A lower bound worked in full for 1,2,4-triazine (C₃H₃N₃), (4e, 4o)

The model geometry is planar Cs, with these bond lengths in Å: C1–C2 1.40; C1–N3 1.32; C2–N1 1.32; N1–N2 1.30; C3–N2 1.32; C3–N3 1.33; C1–H1 1.08; C2–H2 1.08; C3–H3 1.08. Angles: N3–C1–C2 120°, N1–C2–C1 121°, C3–N3–C1 115°, H1–C1–C2 123°, H2–C2–C1 123°, H3–C3–N3 117°. H is the Coulomb Hamiltonian of 4 electrons in the 4 natural orbitals of a ¹A′ CASSCF/cc-pVDZ solution, with 19 inner orbitals (17 a′, 2 a″) kept full.

Orbitals (Cs labels; main atomic weights):
1 (a′): σ(C1–N3); N3 2p 51%, C1 2p 33%
2 (a″): π(C1–N3); N3 2p 51%, C1 2p 35%
3 (a″): π*(C1–N3); C1 2p 42%, N3 2p 41%
4 (a′): σ*(C1–N3); C1 2p 32%, N3 2p 28%, C1 2s 20%

With E_pq = Σ_σ a†_pσ a_qσ, and leaving out the constant energy of the nuclei and inner orbitals, H = Σ h_pq E_pq + ½ Σ (pq|rs)(E_pq E_rs − δ_qr E_ps). The integrals below, rounded to whole millihartrees (mEh), define this finite model, whose lower bounds say nothing about the continuum. Those not related to them by permutation symmetry are zero.
h₁₁ = −2559, h₂₂ = −1930, h₃₃ = −1592, h₄₄ = −1436, h₁₄ = −140, h₂₃ = −193
(11|11) = 748, (22|22) = 452, (33|33) = 512, (44|44) = 767, (11|22) = 511, (11|33) = 531, (11|44) = 731, (22|33) = 468, (22|44) = 521, (33|44) = 564
(12|12) = 39, (13|13) = 17, (14|14) = 180, (23|23) = 133, (24|24) = 26, (34|34) = 43
(11|14) = 55, (11|23) = 66, (12|13) = 4, (12|24) = 1, (12|34) = 37, (13|24) = 21, (13|34) = 4, (14|22) = 44, (14|23) = 120, (14|33) = 50, (14|44) = 55, (22|23) = 66, (23|33) = 72, (23|44) = 65, (24|34) = 2

Enclose its lowest singlet energy E by a trial state and a certificate short enough to check.

Energy bounds are rounded outwards (lower ones down, upper ones up), and floors on eigenvalues and the certificate's constant are rounded down. Gaps come from the printed energies.

The determinant Φ with occupations |2200⟩ has E₀ = 2h₁₁ + 2h₂₂ + (11|11) + (22|22) + 4(11|22) − 2(12|12) = −5812. These orthogonal functions have its spin:
E₃₂E₄₁Φ, with squared norm 4 and coupling to Φ −2(13|24) + 4(14|23) = 438
E₃₂²Φ/2, with coupling to Φ (23|23) = 133, lies −2h₂₂ + 2h₃₃ − (22|22) + (33|33) − 4(11|22) + 4(11|33) + 2(12|12) − 2(13|13) = 860 above it
E₄₁²Φ/2, with coupling to Φ (14|14) = 180
E₃₁²E₄₂²Φ/4, with coupling to Φ 0
On Φ and these, H − E₀ has the lower triangle [0; 438, 7486; 133, 406, 860; 180, 406, 0, 2331; 0, 438, 180, 133, 3205]. The coefficients 1, −0.05, −0.13, −0.07, 0.02 give E ≤ −5812 − 51.6915/1.0322 ≤ −5862.07. Full CI, which is numerically exact, gives E ≤ −5864.125, so the correlation energy E₀ − E is 52.125 mEh.

On 4 electrons, H is a sum over pairs of K = (h + h′)/3 + v, where h and h′ act on the pair's two electrons and v is their repulsion. A singlet has on average 3 singlet and 3 triplet pairs. Each costs at least K's lowest eigenvalue for its spin (the D condition). The normalized pair 11 has 2×(−2559)/3 + 748 = −958.0, and 12 has (−2559 − 1930)/3 + 511 ± 39. Here are K's blocks, as rounded lower triangles, each with a floor on its eigenvalues that was proved by exact elimination.
Singlet 11, 14, 22, 23, 33, 44: [−958.0; 11.8, −420.7; 39.0, 1.4, −834.7; 5.7, 58.0, 2.4, −573.0; 17.0, 5.7, 133.0, 10.8, −549.3; 180.0, 11.8, 26.0, 2.8, 43.0, −190.3] ≥ −1005.4
Singlet 12, 13, 24, 34: [−946.3; 5.7, −835.7; −1.7, 157.0, −575.0; 141.0, 7.3, 2.7, −402.3] ≥ −981.0
Triplet 12, 13, 24, 34: [−1024.3; −2.3, −869.7; 3.7, −83.0, −627.0; −99.0, 0.7, −1.3, −488.3] ≥ −1042.1
Triplet 14, 23: [−780.7; 16.0, −839.0] ≥ −843.2
So E ≥ −3×1005.4 − 3×1042.1 = −6142.5, a gap of 534% of the correlation energy.

Holes give the Q condition. The full shell has the Fock elements F₁₁ = −2559 + 748 + 2×511 − 39 + 2×531 − 17 + 2×731 − 180 = 1499, F₂₂ = −1930 + 452 + 2×511 − 39 + 2×468 − 133 + 2×521 − 26 = 1324, F₃₃ = −1592 + 512 + 2×531 − 17 + 2×468 − 133 + 2×564 − 43 = 1853, F₄₄ = −1436 + 767 + 2×731 − 180 + 2×521 − 26 + 2×564 − 43 = 2714, F₁₄ = 153 and F₂₃ = 201, and the energy tr(h + F) = −127. Its 4 holes have −F for h and the same repulsion, and form 3 singlet and 3 triplet pairs.
Singlet 11, 14, 22, 23, 33, 44: [−251.3; 5.7, −493.3; 39.0, 1.4, −430.7; 5.7, 58.0, −1.4, −458.0; 17.0, 5.7, 133.0, 7.1, −723.3; 180.0, 5.7, 26.0, 2.8, 43.0, −1042.3] ≥ −1085.5
Singlet 12, 13, 24, 34: [−391.0; 3.0, −569.3; −6.0, 157.0, −799.0; 141.0, 3.0, 0, −915.3] ≥ −950.9
Triplet 12, 13, 24, 34: [−469.0; −5.0, −603.3; 8.0, −83.0, −851.0; −99.0, 5.0, −4.0, −1001.3] ≥ −1019.3
Triplet 14, 23: [−853.3; 16.0, −724.0] ≥ −855.3
So E ≥ −127 − 3×1085.5 − 3×1019.3 = −6441.4, a gap of 1107%.

Subtracting squares first does better. Let γ_pq = ⟨E_pq⟩ and Γ_pq,rs = Σ_στ ⟨a†_pσ a†_qτ a_sτ a_rσ⟩ = Γ_qp,sr = Γ_rs,pq in a real state, so that ⟨H⟩ = Σ h_pq γ_pq + ½ Σ (pr|qs) Γ_pq,rs. ‖B‖² is ⟨B†B⟩ summed over any spin components, P†_pq = a†_p↑a†_q↓ + a†_q↑a†_p↓ (one term if p = q), and σ_pq = a†_p σ a_q with Pauli's matrices.
s₁ = ‖E₁₄ + 0.3E₂₃ + 0.15E₃₂ + 0.1E₄₁‖² = 0.01γ₁₁ + 0.0225γ₂₂ + 0.09γ₃₃ + γ₄₄ + 1.01Γ₁₄,₄₁ + 0.1125Γ₂₃,₃₂ + 0.2Γ₁₁,₄₄ + 0.36Γ₁₂,₄₃ + 0.63Γ₁₃,₄₂ + 0.09Γ₂₂,₃₃
s₂ = ‖σ₁₄ + 0.2σ₂₃ − 0.08σ₄₁ − 0.06σ₃₂‖² = 0.0192γ₁₁ + 0.0108γ₂₂ + 0.12γ₃₃ + 3γ₄₄ − 2.0128Γ₁₄,₁₄ − 1.0064Γ₁₄,₄₁ − 0.0872Γ₂₃,₂₃ − 0.0436Γ₂₃,₃₂ + 0.48Γ₁₁,₄₄ + 0.304Γ₁₂,₃₄ + 0.152Γ₁₂,₄₃ − 0.8192Γ₁₃,₂₄ − 0.4096Γ₁₃,₄₂ + 0.072Γ₂₂,₃₃
s₃ = ‖E₁₂ + 0.74E₄₃ − 0.35E₃₄ − 0.16E₂₁‖² = 0.0256γ₁₁ + γ₂₂ + 0.5476γ₃₃ + 0.1225γ₄₄ + 1.0256Γ₁₂,₂₁ + 0.6701Γ₃₄,₄₃ − 0.32Γ₁₁,₂₂ + 1.592Γ₁₃,₂₄ − 0.9368Γ₁₄,₂₃ − 0.518Γ₃₃,₄₄
s₄ = ‖P†₂₂ + 0.47P†₁₁ + 0.12P†₃₃ + 0.06P†₄₄‖² = 1.2389 − 0.2209γ₁₁ − γ₂₂ − 0.0144γ₃₃ − 0.0036γ₄₄ + 0.11045Γ₁₁,₁₁ + 0.5Γ₂₂,₂₂ + 0.0072Γ₃₃,₃₃ + 0.0018Γ₄₄,₄₄ + 0.47Γ₁₁,₂₂ + 0.0564Γ₁₁,₃₃ + 0.0282Γ₁₁,₄₄ + 0.12Γ₂₂,₃₃ + 0.06Γ₂₂,₄₄ + 0.0072Γ₃₃,₄₄
s₅ = ‖P†₁₁ − 0.47P†₂₂ + 0.06P†₄₄ − 0.05P†₃₃‖² = 1.227 − γ₁₁ − 0.2209γ₂₂ − 0.0025γ₃₃ − 0.0036γ₄₄ + 0.5Γ₁₁,₁₁ + 0.11045Γ₂₂,₂₂ + 0.00125Γ₃₃,₃₃ + 0.0018Γ₄₄,₄₄ − 0.47Γ₁₁,₂₂ − 0.05Γ₁₁,₃₃ + 0.06Γ₁₁,₄₄ + 0.0235Γ₂₂,₃₃ − 0.0282Γ₂₂,₄₄ − 0.003Γ₃₃,₄₄
s₆ = ‖E₁₃ + 0.93E₂₄ + 0.02E₁₂‖² = 0.0004γ₂₂ + γ₃₃ + 0.8649γ₄₄ + 0.04γ₂₃ + 0.0004Γ₁₂,₂₁ + Γ₁₃,₃₁ + 0.8649Γ₂₄,₄₂ + 0.04Γ₁₂,₃₁ + 0.0372Γ₁₄,₂₂ + 1.86Γ₁₄,₃₂
s₇ = ‖P†₁₄ + 0.84P†₁₁‖² = 2.7056 − 1.7056γ₁₁ − γ₄₄ − 1.68γ₁₄ + 0.3528Γ₁₁,₁₁ + Γ₁₄,₁₄ + Γ₁₄,₄₁ + 1.68Γ₁₁,₁₄
s₈ = ‖E₂₃ − 0.32E₁₄ + 0.09E₄₁ + 0.08E₃₂‖² = 0.0081γ₁₁ + 0.0064γ₂₂ + γ₃₃ + 0.1024γ₄₄ + 0.1105Γ₁₄,₄₁ + 1.0064Γ₂₃,₃₂ − 0.0576Γ₁₁,₄₄ + 0.1288Γ₁₂,₄₃ − 0.6256Γ₁₃,₄₂ + 0.16Γ₂₂,₃₃
s₉ = ‖E₂₄ − 0.92E₁₃ − 0.57E₁₂‖² = 0.3249γ₂₂ + 0.8464γ₃₃ + γ₄₄ + 1.0488γ₂₃ + 0.3249Γ₁₂,₂₁ + 0.8464Γ₁₃,₃₁ + Γ₂₄,₄₂ + 1.0488Γ₁₂,₃₁ − 1.14Γ₁₄,₂₂ − 1.84Γ₁₄,₃₂

In ⟨H⟩ − 560.5s₁ − 109s₂ − 107s₃ − 203s₄ − 50s₅ − 85.5s₆ − 12s₇ − 94s₈ − 3.7s₉, these coefficients change:
constant: −1.2389×203 − 1.227×50 − 2.7056×12 ≥ −345.32
γ₁₁: −2559 − 0.01×560.5 − 0.0192×109 − 0.0256×107 + 0.2209×203 + 50 + 1.7056×12 − 0.0081×94 ≈ −2454.89
γ₂₂: −1930 − 0.0225×560.5 − 0.0108×109 − 107 + 203 + 0.2209×50 − 0.0004×85.5 − 0.0064×94 − 0.3249×3.7 ≈ −1838.58
γ₃₃: −1592 − 0.09×560.5 − 0.12×109 − 0.5476×107 + 0.0144×203 + 0.0025×50 − 85.5 − 94 − 0.8464×3.7 ≈ −1893.7
γ₄₄: −1436 − 560.5 − 3×109 − 0.1225×107 + 0.0036×203 + 0.0036×50 − 0.8649×85.5 + 12 − 0.1024×94 − 3.7 ≈ −2410.97
γ₁₄: −280 + 1.68×12 = −259.84
γ₂₃: −386 − 0.04×85.5 − 1.0488×3.7 ≈ −393.3
Γ₁₁,₁₁: 374 − 0.11045×203 − 0.5×50 − 0.3528×12 ≈ 322.35
Γ₁₂,₂₁: 39 − 1.0256×107 − 0.0004×85.5 − 0.3249×3.7 ≈ −71.98
Γ₁₃,₃₁: 17 − 85.5 − 0.8464×3.7 ≈ −71.63
Γ₁₄,₁₄: 731 + 2.0128×109 − 12 ≈ 938.4
Γ₁₄,₄₁: 180 − 1.01×560.5 + 1.0064×109 − 12 − 0.1105×94 ≈ −298.79
Γ₂₂,₂₂: 226 − 0.5×203 − 0.11045×50 ≈ 118.98
Γ₂₃,₂₃: 468 + 0.0872×109 ≈ 477.5
Γ₂₃,₃₂: 133 − 0.1125×560.5 + 0.0436×109 − 1.0064×94 ≈ −19.91
Γ₂₄,₄₂: 26 − 0.8649×85.5 − 3.7 ≈ −51.65
Γ₃₃,₃₃: 256 − 0.0072×203 − 0.00125×50 ≈ 254.48
Γ₃₄,₄₃: 43 − 0.6701×107 ≈ −28.7
Γ₄₄,₄₄: 383.5 − 0.0018×203 − 0.0018×50 ≈ 383.04
Γ₁₁,₁₄: 110 − 1.68×12 = 89.84
Γ₁₁,₂₂: 39 + 0.32×107 − 0.47×203 + 0.47×50 = 1.33
Γ₁₁,₃₃: 17 − 0.0564×203 + 0.05×50 ≈ 8.05
Γ₁₁,₄₄: 180 − 0.2×560.5 − 0.48×109 − 0.0282×203 − 0.06×50 + 0.0576×94 ≈ 12.27
Γ₁₂,₃₁: 8 − 0.04×85.5 − 1.0488×3.7 ≈ 0.7
Γ₁₂,₃₄: 42 − 0.304×109 ≈ 8.86
Γ₁₂,₄₃: 240 − 0.36×560.5 − 0.152×109 − 0.1288×94 ≈ 9.54
Γ₁₃,₂₄: 74 + 0.8192×109 − 1.592×107 ≈ −7.05
Γ₁₃,₄₂: 240 − 0.63×560.5 + 0.4096×109 + 0.6256×94 ≈ −9.66
Γ₁₄,₂₂: 2 − 0.0372×85.5 + 1.14×3.7 ≈ 3.04
Γ₁₄,₂₃: 74 + 0.9368×107 ≈ 174.24
Γ₁₄,₃₂: 42 − 1.86×85.5 + 1.84×3.7 ≈ −110.22
Γ₂₂,₃₃: 133 − 0.09×560.5 − 0.072×109 − 0.12×203 − 0.0235×50 − 0.16×94 ≈ 34.13
Γ₂₂,₄₄: 26 − 0.06×203 + 0.0282×50 = 15.23
Γ₃₃,₄₄: 43 + 0.518×107 − 0.0072×203 + 0.003×50 ≈ 97.11
Sharing each, unrounded, among its equal moments gives new integrals, and a new K.
Singlet 11, 14, 22, 23, 33, 44: [−991.90; 2.28, −982.35; 1.33, 2.15, −987.77; 5.66, 32.01, 0.64, −786.50; 8.05, 5.66, 34.13, 9.12, −753.52; 12.27, 16.54, 15.23, 2.83, 97.11, −841.22] ≥ −993.11
Singlet 12, 13, 24, 34: [−992.13; 0.80, −990.16; 1.69, −8.36, −947.17; 9.20, 10.69, 1.45, −899.59] ≥ −993.10
Triplet 12, 13, 24, 34: [−848.18; 0.10, −846.90; 0.31, 1.31, −843.87; −0.34, −2.69, −2.55, −842.19] ≥ −848.24
Triplet 14, 23: [−384.76; 142.23, −746.68] ≥ −795.89
So E ≥ −345.32 − 3×993.11 − 3×848.24 = −5869.37, a gap of 10%, and with the short trial state −5869.37 ≤ E ≤ −5862.07.

What each square buys, with the weights optimized afresh each time:
square | E ≥ with those up to it | E ≥ with all but it
s₁ | −6063.3 | −6017.0
s₂ | −6028.1 | −5895.2
s₃ | −6004.7 | −5987.6
s₄ | −5922.9 | −5993.4
s₅ | −5906.2 | −5904.8
s₆ | −5880.0 | −5888.0
s₇ | −5874.2 | −5876.7
s₈ | −5872.1 | −5872.6
s₉ | −5869.2 | −5872.1

A semidefinite program over all squares of aa, a†a† and a†a (DQG) certifies −5865.140 (a gap of 1.9%, in 0.05 s). Adding T1 and T2′, the sums of two squares of cubic operators whose three-electron terms cancel, gives −5864.185 (a gap of 0.12%, in 0.1 s).